Quantum Max Cut on a graph with 7 vertices and 11 edges

On 7 qubits, hᵢⱼ = (1 − SWAPᵢⱼ)/2 projects on a singlet. Bound the top eigenvalue λ of Σ hᵢⱼ over the 11 edges 1–2, 1–5, 2–3, 2–6, 3–4, 3–5, 4–5, 4–7, 5–6, 5–7, 6–7.

Bounds are rounded outwards (lower ones down, upper ones up). Percentages come from the printed bounds, and the share of λ that the matching achieves is rounded down.

Any state's score bounds λ from below. A maximum cut, {1,3,6,7} | {2,4,5}, misses 4–5, 6–7, and scores 9/2 as a product state. Singlets on the matching 2–6, 3–5, 4–7 leave 1/4 on the other edges, and score 3 + 8/4 = 5.

From above, a star of d edges has Σh ≤ (d+1)/2, so the positive parts of 2⟨h⟩ − 1 form a fractional matching. Its dual, yᵢ + yⱼ ≥ 1 with y = 1/2 on every vertex, gives λ ≤ (11 + 3.5)/2 = 7.25.

Squares of Hermitian operators are nonnegative, and expand by h² = h and {hᵢⱼ, hᵢₖ} = (hᵢⱼ + hᵢₖ − hⱼₖ)/2. Images are under (3 6)(4 7).
  (2 − (h₁₂ + h₂₃ + h₂₆))² = 4 − 2(h₁₂ + h₂₃ + h₂₆) − 0.5(h₁₃ + h₁₆ + h₃₆), weight 53
  (7 − 4(h₃₄ + h₄₇) − 3h₄₅)² = 49 − 26(h₃₄ + h₄₇) − 21h₄₅ − 6(h₃₅ + h₅₇) − 8h₃₇, weight 2, 2 images
  (4 − 3h₁₅ − (h₃₅ + h₅₆))² = 16 − 12h₁₅ − 5(h₃₅ + h₅₆) − 1.5(h₁₃ + h₁₆) − 0.5h₃₆, weight 8
  (3 − 2(h₃₄ + h₃₅ + h₄₅))² = 9 − 6(h₃₄ + h₃₅ + h₄₅), weight 9, 2 images
The weighted sum is ≥ 0, with constant 53×4 + 2×2×49 + 8×16 + 2×9×9 = 698. Dropping non-edges, each coefficient of −h should reach 106:
  1–2: 53×2 = 106
  1–5: 8×12 = 96, short by 10
  2–3, 2–6: 53×2 = 106
  3–4, 6–7: 2×26 + 9×6 = 106
  3–5, 5–6: 2×6 + 8×5 + 9×6 = 106
  4–5, 5–7: 2×21 + 2×6 + 9×6 = 108
  4–7: 2×2×26 = 104, short by 2
Since h ≤ 1, λ ≤ (698 + 12)/106 < 6.6982.

Diagonalization certifies 6.13237 ≤ λ ≤ 6.13238. Measured from the lower end, the stars are 18% off and these squares 9.2%. At level k of a hierarchy, a semidefinite program finds the best sum of squares of degree-k polynomials in Paulis or swaps:
  Pauli level 1 (13 moments): λ ≤ 8.3577, 36% off
  swap level 1 (70 moments): λ ≤ 6.1854, 0.86% off
  Pauli level 2 (70 moments): λ ≤ 6.1437, 0.18% off
  swap level 2 (127 moments, 0.5 s): λ ≤ 6.13238, <0.001% off

Uncertified ⟨h⟩ at swap level 1 (in brackets, the top eigenstate), for one edge of each symmetry class: 0.73 (0.68) on 1–2, 0.71 (0.66) on 1–5, 0.60 (0.63) on 2–3, 0.52 (0.37) on 3–4, 0.58 (0.64) on 3–5, 0.27 (0.28) on 4–5, 0.83 (0.93) on 4–7. The relaxation puts 7.654 on the 21 pairs within {1…7}, where a total spin ≥ 1/2 allows (7 − 1)(7 + 3)/8 = 7.5. That constraint alone gives 6.1514, closing 64% of the gap.

Total spin 7/2 scores 0. For each lower total spin S, the top eigenvalue, and its bound from swap level 1 with ⟨hS²⟩ = S(S+1)⟨h⟩ imposed:
  S = 5/2, irrep [6,1], dimension 7 − 1 = 6: x/2 ≈ 3.151, where x² − 9x + 17 = 0; bound 3.152
  S = 3/2, irrep [5,2], dimension 21 − 7 = 14: x/2 ≈ 5.054, where x⁴ − 25x³ + 221x² − 816x + 1048 = 0; bound 5.072
  S = 1/2, irrep [4,3], dimension 35 − 21 = 14: 6.132; bound 6.143
Only S = 1/2 has a bound reaching λ.

By the printed squares alone, the matching achieves 5/6.6982 ≥ 74.6% of λ.